Ground state of a quantum tree with seven Dirichlet ends

The wires are GI, KN of length 1; AC, BD, BE, EF, FG, IK, JL, JM, AO, CO, CO, FO, KO of length 2; AB, GH, GJ, EO, IO of length 4. On each, the Hamiltonian is −d²/dx². At an end marked O, ψ = 0. At the vertices A to N, ψ is continuous and its outgoing slopes add up to zero. Bound the lowest level λ₁.

Bounds are rounded outwards (lower ones down, upper ones up), and the tabulated energies are rounded up. Gaps come from the printed bounds.

The total length is 48, and cutting BD, GH, GJ, JL, JM or KN would isolate a part from O, so rearrangement onto an interval with one free end gives λ₁ ≥ π²/9216 ≥ 0.00107.

The torsion function w solves −w″ = 1. Its vertex values, named after the vertices, obey Σ(own − neighbour's)/ℓ = Σℓ/2, summed over a vertex's wires, of lengths ℓ:

5A − B − 2C = 16
−A + 5B − 2D − 2E = 16
−A + 3C = 6
−B + D = 2
−2B + 5E − 2F = 16
−E + 3F − G = 6
−2F + 8G − H − 4I − J = 22
−G + H = 8
−4G + 7I − 2K = 14
−G + 5J − 2L − 2M = 16
−I + 4K − 2N = 5
−J + L = 2
−J + M = 2
−2K + 2N = 1

So (A, B, C, D, E, F, G, H, I, J, K, L, M, N) = (141, 331, 75, 359, 286, 272, 446, 558, 344, 782, 214, 810, 810, 221)/14.

wire | ℓ | w, with x from the first end | maximum | ∫w | ∫w²
AB | 4 | 141/14 + 151x/28 − x²/2 | 331/14 at B | 1528/21 | 1386.4
AC | 2 | 141/14 − 19x/14 − x²/2 | 141/14 at A | 338/21 | 133.3
BD | 2 | 331/14 + 2x − x²/2 | 359/14 at D | 1049/21 | 1248.3
BE | 2 | 331/14 − 17x/28 − x²/2 | 331/14 at B | 1879/42 | 1002.5
EF | 2 | 143/7 + x/2 − x²/2 | 20.55 at x = 1/2 | 851/21 | 821.3
FG | 2 | 136/7 + 101x/14 − x²/2 | 223/7 at G | 1091/21 | 1375.3
GH | 4 | 223/7 + 4x − x²/2 | 279/7 at H | 3124/21 | 5555.3
GI | 1 | 223/7 − 95x/14 − x²/2 | 223/7 at G | 28.3 | 805.2
GJ | 4 | 223/7 + 8x − x²/2 | 391/7 at J | 3796/21 | 8362.1
IK | 2 | 172/7 − 51x/14 − x²/2 | 172/7 at I | 851/21 | 835.5
JL | 2 | 391/7 + 2x − x²/2 | 405/7 at L | 2402/21 | 6542.2
JM | 2 | 391/7 + 2x − x²/2 | 405/7 at M | 2402/21 | 6542.2
KN | 1 | 107/7 + x − x²/2 | 221/14 at N | 328/21 | 244.0
AO | 2 | 141/14 − 113x/28 − x²/2 | 141/14 at A | 451/42 | 74.6
CO | 2 | 75/14 − 47x/28 − x²/2 | 75/14 at C | 253/42 | 23.0
CO | 2 | 75/14 − 47x/28 − x²/2 | 75/14 at C | 253/42 | 23.0
EO | 4 | 143/7 − 87x/28 − x²/2 | 143/7 at E | 970/21 | 673.9
FO | 2 | 136/7 − 61x/7 − x²/2 | 136/7 at F | 422/21 | 264.9
IO | 4 | 172/7 − 29x/7 − x²/2 | 172/7 at I | 1144/21 | 944.6
KO | 2 | 107/7 − 93x/14 − x²/2 | 107/7 at K | 335/21 | 166.2

For a positive function, the least value of −w″/w is a lower bound (Barta), so λ₁ ≥ 1/max w ≥ 0.01728. As a trial state, w gives λ₁ ≤ ∫w/∫w² ≈ 1078.3/37024, at most 0.02913.

Grounding one more vertex (ψ = 0 there) gives a lowest level of at most λ₂. The new torsion function peaks at 1947/34 for A, 55.02 for B, 2655/46 for C, 56.24 for D, 211/4 for E, 231/5 for F, 26 for G, 46.51 for H, 38.88 for I, 23.96 for J, 51.82 for K, 27.73 for L, 27.73 for M and 54.28 for N. With J grounded it has A = 1296/137, B = 2876/137, C = 706/137, D = 3150/137, E = 2296/137, F = 1768/137, G = 2186/137, H = 3282/137, I = 1914/137, K = 1368/137, L = 2, M = 2, N = 2873/274 and peaks at H, so Barta gives λ₂ ≥ 0.0417.

With more digits, the energy of w is 1078.25/37023.8 ≈ 0.029123, and its variance is 48/37023.8 − 0.029123² ≈ 0.0004483. Temple's bound is 0.029123 − 0.0004483/(0.0417 − 0.029123), which leaves nothing. Each further step solves −v″ = w and replaces w by v. The table gives its energy and variance, and Temple's bound both with λ₂ ≥ 0.0417 and with λ₂ ≥ 0.0689, which an exact count of levels proves.

step | upper | variance | lower, with 0.0417 | with 0.0689 | smaller gap/upper | time so far
1 | 0.02913 | 0.0004483 | no bound | 0.01785 | 39% | <1 ms
2 | 0.025291 | 2.356×10⁻⁵ | 0.02385 | 0.02475 | 2.1% | 3 ms
3 | 0.024846 | 2.91×10⁻⁶ | 0.024673 | 0.024779 | 0.27% | 6 ms
4 | 0.0247889 | 3.74×10⁻⁷ | 0.0247667 | 0.0247804 | 0.034% | 9 ms